²¹F in Elliott's model with pairing: Casimir bounds

²¹F is modelled as one proton and four neutrons in the sd shell, a finite basis of six oscillator orbitals, outside ¹⁶O. In MeV,
H = −0.02 Q·Q − 0.2 P,
where Q = Σ √(16π/5) r²Y₂ is Elliott's quadrupole operator within the shell (oscillator length 1), and P is isovector pairing, which has the eigenvalue 6 on one fully coherent L = S = 0 pair. Bound the ground-state energy E.

After allowing for any numerical error, bounds are rounded outwards (lower ones down, upper ones up). Gaps come from the printed numbers.

E is at least the sum of the terms' separate minima, which group theory bounds. Q·Q = 4C − 3L(L + 1) ≤ 4C, with the SU(3) Casimir C = λ² + μ² + λμ + 3λ + 3μ. The orbital symmetry is a Young diagram of 5 boxes, with at most four columns (for the four spin–isospin states), the first two holding at least 4. Its greatest C comes from giving its rows to orbitals (n_z, n_x, n_y) in an extreme order, with λ = Σ(n_z − n_x) and μ = Σ(n_x − n_y). For [3 2],
3·(2,0,0) + 2·(1,1,0) = (8, 2, 0), so (λ, μ) = (6, 2) and C = 76.
The five diagrams are:
diagram | quanta | (λ, μ) | C | −0.08 C
[3 2] | (8, 2, 0) | (6, 2) | 76 | −6.08
[3 1 1] | 3·(2,0,0) + (1,1,0) + (1,0,1) = (8, 1, 1) | (7, 0) | 70 | −5.6
[2 2 1] | 2·(2,0,0) + 2·(1,1,0) + (1,0,1) = (7, 2, 1) | (5, 1) | 49 | −3.92
[2 1 1 1] | 2·(2,0,0) + (1,1,0) + (1,0,1) + (0,2,0) = (6, 3, 1) | (3, 2) | 34 | −2.72
[1 1 1 1 1] | (2,0,0) + (1,1,0) + (1,0,1) + (0,2,0) + (0,1,1) = (4, 4, 2) | (0, 2) | 10 | −0.8

The SO(5) quasi-spin Casimir gives P = (5 − v)(25 − v)/8 + [t(t + 1) − T(T + 1)]/2, when v nucleons of isospin t are unpaired. For T ≥ 3/2, its greatest values are 21/2 at (v, t, T) = (1, 1/2, 3/2), 8 at (1, 1/2, 5/2), 11/2 at (3, 3/2, 3/2), 4 at (3, 1/2, 3/2) and 3 at (3, 3/2, 5/2). Together, E ≥ −6.08 − 0.2·(21/2) = −8.18 MeV.

The density-matrix conditions DQG (⟨O†O⟩ ≥ 0 for O quadratic in the nucleon operators) and T1, T2 (⟨O†O + OO†⟩ ≥ 0 for cubic O), averaged over isospin with ⟨T²⟩ ≥ 15/4, treat the terms together. The caps Q·Q ≤ 304 and P ≤ 21/2 can be added to them. Gaps to the best upper bound are shares of the quadrupole energy's cap, 6.08 MeV, and the relaxations' means are uncertified.
method | bound | gap | ⟨Q·Q⟩ | ⟨P⟩ | time
separate minima | ≥ −8.18 | 12% | – | – | –
DQG | ≥ −9.86 | 39% | 356.88 | 13.57 | 70 ms
DQG, caps | ≥ −8.18 | 12% | 304.00 | 10.50 | 70 ms
DQG, T1, T2 | ≥ −9.23 | 29% | 347.41 | 11.36 | 0.8 s
DQG, T1, T2, caps | ≥ −8.18 | 12% | 304.00 | 10.50 | 0.7 s
Hartree–Fock | ≤ −5.65 | – | 257.88 | 2.49 | 90 ms
diagonalization | ≤ −7.46 | – | 293.76 | 7.97 | 20 ms

The DQG optimum exceeds Q·Q's cap by 52.88 and P's cap by 3.07. Adding one cap alone raises its bound to −8.84 for Q·Q and −9.49 for P. With T1 and T2, the optimum exceeds Q·Q's cap by 43.41 and P's cap by 0.86. Bounding only the mean of T² admits states of lower isospin, for which these caps needn't hold. In the best trial state, the terms fall short of their caps by 0.02·(304 − 293.76) ≈ 0.20 MeV (Q·Q) and 0.2·(10.5 − 7.97) ≈ 0.51 MeV (P). In all, −8.18 ≤ E ≤ −7.46 MeV. Since no other term can pass its cap, the ground state has ⟨Q·Q⟩ ≥ (7.46 − 0.2·(21/2))/0.02 ≥ 268.